An exotic atom with two p̄, one K⁻ and one μ⁻ around a charge 4

Two p̄, one K⁻ and one μ⁻, with masses rounded to 9, 14/3 and 1, move in the continuum around a fixed point charge, with Coulomb forces alone: H = Σ (pᵢ²/(2mᵢ) − 4/rᵢ) + Σ 1/rᵢⱼ. The p̄ are spin-½ fermions. Bound the lowest energy E.

Final and intermediate bounds are rounded outwards (lower ones down, upper ones up). Gaps come from the printed bounds.

1. No repulsion. The 1s orbitals have exponents 36, 56/3 and 4 and energies −72, −112/3 and −8, so E ≥ −2·72 − 112/3 − 8 = −568/3 ≥ −189.34.

2. Pair projections. By Cauchy–Schwarz, 1/rᵢⱼ is at least 1/⟨rᵢⱼ⟩ times the projector on both being in 1s. For 1s exponents a and b, ⟨r⟩ = 3/(2a) + 3/(2b) − (3a² + 7ab + 3b²)/(2(a + b)³). With lengths in units of 1/4:
p̄p̄: ⟨r⟩ = 35/(16·9) ≤ 0.2431, and 4/0.2431 ≥ 16.454
p̄K⁻: ⟨r⟩ = 3/18 + 3/(28/3) − (3·9² + 7·9·(14/3) + 3·(14/3)²)/(2·(41/3)³) ≤ 0.3702, and 4/0.3702 ≥ 10.804
p̄μ⁻: ⟨r⟩ = 3/18 + 3/2 − (3·9² + 7·9 + 3·1²)/(2·10³) ≤ 1.513, and 4/1.513 ≥ 2.643
K⁻μ⁻: ⟨r⟩ = 3/(28/3) + 3/2 − (3·(14/3)² + 7·(14/3) + 3·1²)/(2·(17/3)³) ≤ 1.544, and 4/1.544 ≥ 2.590
Leaving 1s costs at least 54 for p̄, 28 for K⁻ and 6 for μ⁻. The projectors commute, so it's enough to list the extra energy by how many of each species stay in 1s:
(2, 1, 1): 16.454 + 2·10.804 + 2·2.643 + 2.590 = 45.938
(2, 1, 0): 6 + 16.454 + 2·10.804 = 44.062
(2, 0, 1): 28 + 16.454 + 2·2.643 = 49.74
(2, 0, 0): 28 + 6 + 16.454 = 50.454
(1, 1, 1): 54 + 10.804 + 2.643 + 2.590 = 70.037
In all other cases the excitations alone cost more than the first row. The least is at (2, 1, 0), so E ≥ −568/3 + 44.062 ≥ −145.28.

3. A trial state. The orbital e^(−ar) has ⟨p²⟩ = a² and ⟨1/r⟩ = a, and repels e^(−br) by ab(a² + 3ab + b²)/(a + b)³. Use e^(−33r) for p̄, e^(−12r) for K⁻ and e^(−r) for μ⁻, with opposite spins for the two p̄.
p̄: 33²/18 − 4·33 = −71.5
K⁻: 12²/(28/3) − 4·12 ≤ −32.57
μ⁻: 1²/2 − 4 = −3.5
p̄p̄: ⟨1/r⟩ = 5·33/8 = 20.625
p̄K⁻: ⟨1/r⟩ = 33·12·(33² + 3·33·12 + 12²)/45³ ≤ 10.521
p̄μ⁻: ⟨1/r⟩ = 33·(33² + 3·33 + 1²)/34³ ≤ 0.999
K⁻μ⁻: ⟨1/r⟩ = 12·(12² + 3·12 + 1²)/13³ ≤ 0.989
E ≤ −2·71.5 − 32.57 − 3.5 + 20.625 + 2·10.521 + 2·0.999 + 0.989 ≤ −134.41.

Result: −145.28 ≤ E ≤ −134.41. The gap is 19.8% of the trial energy's rise above step 1, 54.93. The trial orbitals correspond to charges of about 3.67 for p̄, 2.57 for K⁻ and 1.00 for μ⁻. Step 2 is limited by the escape of one μ⁻ from 1s, which saves 1.876 against (2, 1, 1).

Second case. Two p̄, one K⁻ and one μ⁻, with masses rounded to 9, 14/3 and 1, move in the continuum around a fixed point charge, with Coulomb forces alone: H = Σ (pᵢ²/(2mᵢ) − 5/rᵢ) + Σ 1/rᵢⱼ.

1. No repulsion. The 1s orbitals have exponents 45, 70/3 and 5 and energies −225/2, −175/3 and −25/2, so E ≥ −2·(225/2) − 175/3 − 25/2 = −1775/6 ≥ −295.84.

2. Pair projections. With lengths in units of 1/5:
p̄p̄: ⟨r⟩ = 35/(16·9) ≤ 0.2431, and 5/0.2431 ≥ 20.567
p̄K⁻: ⟨r⟩ = 3/18 + 3/(28/3) − (3·9² + 7·9·(14/3) + 3·(14/3)²)/(2·(41/3)³) ≤ 0.3702, and 5/0.3702 ≥ 13.506
p̄μ⁻: ⟨r⟩ = 3/18 + 3/2 − (3·9² + 7·9 + 3·1²)/(2·10³) ≤ 1.513, and 5/1.513 ≥ 3.304
K⁻μ⁻: ⟨r⟩ = 3/(28/3) + 3/2 − (3·(14/3)² + 7·(14/3) + 3·1²)/(2·(17/3)³) ≤ 1.544, and 5/1.544 ≥ 3.238
Leaving 1s costs at least 84.37 for p̄, 43.75 for K⁻ and 9.37 for μ⁻.
(2, 1, 1): 20.567 + 2·13.506 + 2·3.304 + 3.238 = 57.425
(2, 1, 0): 9.37 + 20.567 + 2·13.506 = 56.949
(2, 0, 1): 43.75 + 20.567 + 2·3.304 = 70.925
(2, 0, 0): 43.75 + 9.37 + 20.567 = 73.687
(1, 1, 1): 84.37 + 13.506 + 3.304 + 3.238 = 104.418
In all other cases the excitations alone cost more than the first row. The least is at (2, 1, 0), so E ≥ −1775/6 + 56.949 ≥ −238.89.

3. A trial state. Use e^(−41r) for p̄, e^(−17r) for K⁻ and e^(−2r) for μ⁻, with opposite spins for the two p̄.
p̄: 41²/18 − 5·41 ≤ −111.61
K⁻: 17²/(28/3) − 5·17 ≤ −54.03
μ⁻: 2²/2 − 5·2 = −8
p̄p̄: ⟨1/r⟩ = 5·41/8 = 25.625
p̄K⁻: ⟨1/r⟩ = 41·17·(41² + 3·41·17 + 17²)/58³ ≤ 14.508
p̄μ⁻: ⟨1/r⟩ = 41·2·(41² + 3·41·2 + 2²)/43³ ≤ 1.992
K⁻μ⁻: ⟨1/r⟩ = 17·2·(17² + 3·17·2 + 2²)/19³ ≤ 1.959
E ≤ −2·111.61 − 54.03 − 8 + 25.625 + 2·14.508 + 2·1.992 + 1.959 ≤ −224.66.

Result: −238.89 ≤ E ≤ −224.66. The gap is 20.0% of the trial energy's rise above step 1, 71.18. The trial orbitals correspond to charges of about 4.56 for p̄, 3.64 for K⁻ and 2.00 for μ⁻. Step 2 is limited by the escape of one μ⁻ from 1s, which saves 0.476 against (2, 1, 1).

Third case. Two p̄, one K⁻ and one μ⁻, with masses rounded to 9, 14/3 and 1, move in the continuum around a fixed point charge, with Coulomb forces alone: H = Σ (pᵢ²/(2mᵢ) − 10/rᵢ) + Σ 1/rᵢⱼ.

1. No repulsion. The 1s orbitals have exponents 90, 140/3 and 10 and energies −450, −700/3 and −50, so E ≥ −2·450 − 700/3 − 50 = −3550/3 ≥ −1183.4.

2. Pair projections. With lengths in units of 1/10:
p̄p̄: ⟨r⟩ = 35/(16·9) ≤ 0.2431, and 10/0.2431 ≥ 41.13
p̄K⁻: ⟨r⟩ = 3/18 + 3/(28/3) − (3·9² + 7·9·(14/3) + 3·(14/3)²)/(2·(41/3)³) ≤ 0.3702, and 10/0.3702 ≥ 27.01
p̄μ⁻: ⟨r⟩ = 3/18 + 3/2 − (3·9² + 7·9 + 3·1²)/(2·10³) ≤ 1.513, and 10/1.513 ≥ 6.60
K⁻μ⁻: ⟨r⟩ = 3/(28/3) + 3/2 − (3·(14/3)² + 7·(14/3) + 3·1²)/(2·(17/3)³) ≤ 1.544, and 10/1.544 ≥ 6.47
Leaving 1s costs at least 337.5 for p̄, 175 for K⁻ and 37.5 for μ⁻.
(2, 1, 1): 41.13 + 2·27.01 + 2·6.60 + 6.47 = 114.82
(2, 1, 0): 37.5 + 41.13 + 2·27.01 = 132.65
(2, 0, 1): 175 + 41.13 + 2·6.60 = 229.33
(1, 1, 1): 337.5 + 27.01 + 6.60 + 6.47 = 377.58
In all other cases the excitations alone cost more than the first row. The least is at (2, 1, 1), so E ≥ −3550/3 + 114.82 ≥ −1068.6.

3. A trial state. Use e^(−86r) for p̄, e^(−40r) for K⁻ and e^(−7r) for μ⁻, with opposite spins for the two p̄.
p̄: 86²/18 − 10·86 ≤ −449.1
K⁻: 40²/(28/3) − 10·40 ≤ −228.5
μ⁻: 7²/2 − 10·7 = −45.5
p̄p̄: ⟨1/r⟩ = 5·86/8 = 53.75
p̄K⁻: ⟨1/r⟩ = 86·40·(86² + 3·86·40 + 40²)/126³ ≤ 33.22
p̄μ⁻: ⟨1/r⟩ = 86·7·(86² + 3·86·7 + 7²)/93³ ≤ 6.93
K⁻μ⁻: ⟨1/r⟩ = 40·7·(40² + 3·40·7 + 7²)/47³ ≤ 6.72
E ≤ −2·449.1 − 228.5 − 45.5 + 53.75 + 2·33.22 + 2·6.93 + 6.72 ≤ −1031.4.

Result: −1068.6 ≤ E ≤ −1031.4. The gap is 24.5% of the trial energy's rise above step 1, 152. The trial orbitals correspond to charges of about 9.56 for p̄, 8.57 for K⁻ and 7.00 for μ⁻.